Which solvable potential comes closest to a Martin-type power law for strangeonium?

In the continuum in three dimensions, H = −2∇² + V(r), in GeV and GeV⁻¹, for two quarks of mass 0.5, with V(r) = 7r^(1/10) − 8. With n radial nodes, bound the levels (n = 0, ℓ = 3), (n = 2, ℓ = 1), (n = 3, ℓ = 0) and (n = 2, ℓ = 3) by pointwise comparison with solvable potentials. Errors, in brackets, are relative to the kinetic energy.

Bounds are rounded outwards (lower ones down, upper ones up). Errors and the gap come from the printed numbers.

Let U be V plus the centrifugal term. If U − W ≥ c everywhere, min–max puts each level above c plus W's level, and U − W ≤ c puts it below. Each c is proved in interval arithmetic, for rounded parameters. Only some of the forms tried are listed. On each side the last is the best, leaving aside any that barely improves on a simpler one. Errors are measured from the middle of the node count's interval.

For n = 0, ℓ = 3, U = 7r^(1/10) − 8 + 24/r², and a validated node count gives 1.16147 < E < 1.16148, with a kinetic energy near 0.436.
- The Coulomb form, W = 2[s(s − 1)/r² − b/r], has the level 2[−b²/(2n + 2s)²]. With s = 4 and b = 3.74: W = 24/r² − 7.48/r and U − W ≥ 1.5503, tightest at r ≈ 8.6. Adding 2[−(3.74/8)²] ≈ −0.4371 gives E ≥ 1.113 (11%).
- The Pöschl–Teller form, W = 2[α²s(s − 1)/sinh²(αr) − α²b(b + 1) sech²(αr)], has the level 2[−α²(b − s − 2n)²] if b > s + 2n. With α = 0.084, s = 3.44 and b = 8.77: W = 0.1184504832/sinh²(0.084r) − 1.2091570848 sech²(0.084r) and U − W ≥ 1.55865, tightest at r ≈ 6.3 and 11. Adding 2[−(0.084·5.33)²] ≈ −0.40091 gives E ≥ 1.1577 (0.87%).
- From below, the search found no gain from moving s away from 4 in the Coulomb form.
- The oscillator form, W = 2[s(s − 1)/r² + b²r²], has the level 2[b(4n + 2s + 1)]. With s = 4 and b = 0.0486: W = 24/r² + 0.00472392r² and U − W ≤ 0.3413, tightest at r ≈ 9.6. Adding 2[0.0486·9] ≈ 0.8748 gives E ≤ 1.217 (13%).
- The trigonometric Rosen–Morse form, W = 2[s(s − 1)α²/sin²(αr) − bα cot(αr)], has the level 2[−b²/(2n + 2s)² + α²(n + s)²] inside a wall at π/α. With α = 0.084, s = 4.9 and b = 4.43: W = 0.26968032/sin²(0.084r) − 0.74424 cot(0.084r) and U − W ≤ 1.23389, tightest at r ≈ 6.4 and 12. Adding 2[0.4116² − (4.43/9.8)²] ≈ −0.06985 gives E ≤ 1.1641 (0.60%).
- From above, the search found no gain from moving s away from 4 in the oscillator form.
The gap is 1.5%. This is how far the two best curves lie from U:
r | 4.7 | 6.7 | 9.2 | 12 | 15
probability inside r | 2% | 15% | 50% | 84% | 97%
Pöschl–Teller, below | 0.01644 | 0.00025 | 0.00161 | 0.00030 | 0.01342
trigonometric Rosen–Morse, above | 0.01264 | 0.00029 | 0.00110 | 0.00010 | 0.00854

For n = 2, ℓ = 1, U = 7r^(1/10) − 8 + 4/r², and a validated node count gives 1.3555 < E < 1.3556, with a kinetic energy near 0.446.
- Coulomb, with s = 2 and b = 3.74: W = 4/r² − 7.48/r and U − W ≥ 1.5503, tightest at r ≈ 8.6. Adding 2[−(3.74/8)²] ≈ −0.4371 gives E ≥ 1.113 (54%).
- Pöschl–Teller, with α = 0.093, s = 1.58 and b = 9.14: W = 0.0158518872/sinh²(0.093r) − 1.6031717208 sech²(0.093r) and U − W ≥ 1.5395, tightest at r ≈ 2.7 and 15. Adding 2[−(0.093·3.56)²] ≈ −0.2192 gives E ≥ 1.320 (8.0%).
- Oscillator, with s = 2 and b = 0.0349: W = 4/r² + 0.00243602r² and U − W ≤ 0.6372, tightest at r ≈ 14. Adding 2[0.0349·13] ≈ 0.9074 gives E ≤ 1.545 (42%).
- Trigonometric Rosen–Morse, with α = 0.094, s = 2.89 and b = 3.37: W = 0.0965262312/sin²(0.094r) − 0.63356 cot(0.094r) and U − W ≤ 1.1987, tightest at r ≈ 3.1 and 15. Adding 2[0.45966² − (3.37/9.78)²] ≈ 0.1851 gives E ≤ 1.384 (6.4%).

For n = 3, ℓ = 0, U = 7r^(1/10) − 8, and a validated node count gives 1.4536 < E < 1.4537, with a kinetic energy near 0.450.
- Pöschl–Teller, with α = 0.11, s = 0.78 and b = 8.96: W = −0.00415272/sinh²(0.11r) − 2.15964672 sech²(0.11r) and U − W ≥ 1.4741, tightest at r ≈ 1.0 and 15. Adding 2[−(0.11·2.18)²] ≈ −0.1150 gives E ≥ 1.359 (21%).
- Oscillator, with s = 1 and b = 0.0311: W = 0.00193442r² and U − W ≤ 0.7426, tightest at r ≈ 15. Adding 2[0.0311·15] ≈ 0.9330 gives E ≤ 1.676 (49%).
- Trigonometric Rosen–Morse, with α = 0.096, s = 2.07 and b = 2.87: W = 0.0408250368/sin²(0.096r) − 0.55104 cot(0.096r) and U − W ≤ 1.2182, tightest at r ≈ 2.1 and 17. Adding 2[0.48672² − (2.87/10.14)²] ≈ 0.3136 gives E ≤ 1.532 (17%).

For n = 2, ℓ = 3, U = 7r^(1/10) − 8 + 24/r², and a validated node count gives 1.6401 < E < 1.6402, with a kinetic energy near 0.459.
- Coulomb, with s = 4 and b = 5.71: W = 24/r² − 11.42/r and U − W ≥ 1.9248, tightest at r ≈ 13. Adding 2[−(5.71/12)²] ≈ −0.45283 gives E ≥ 1.471 (37%).
- Pöschl–Teller, with α = 0.061, s = 3.31 and b = 13.5: W = 0.0569022762/sinh²(0.061r) − 1.4567715 sech²(0.061r) and U − W ≥ 1.9107, tightest at r ≈ 5.7 and 20. Adding 2[−(0.061·6.19)²] ≈ −0.2851 gives E ≥ 1.625 (3.3%).
- Oscillator, with s = 4 and b = 0.0276: W = 24/r² + 0.00152352r² and U − W ≤ 0.8532, tightest at r ≈ 18. Adding 2[0.0276·17] ≈ 0.9384 gives E ≤ 1.792 (33%).
- Trigonometric Rosen–Morse, with α = 0.062, s = 5.27 and b = 5.74: W = 0.1730022952/sin²(0.062r) − 0.71176 cot(0.062r) and U − W ≤ 1.5561, tightest at r ≈ 6.0 and 20. Adding 2[0.45074² − (5.74/14.54)²] ≈ 0.0946 gives E ≤ 1.651 (2.4%).

By these comparisons, the step from (n = 0, ℓ = 3) up to (n = 2, ℓ = 1) is between 0.155 and 0.227, which proves their order.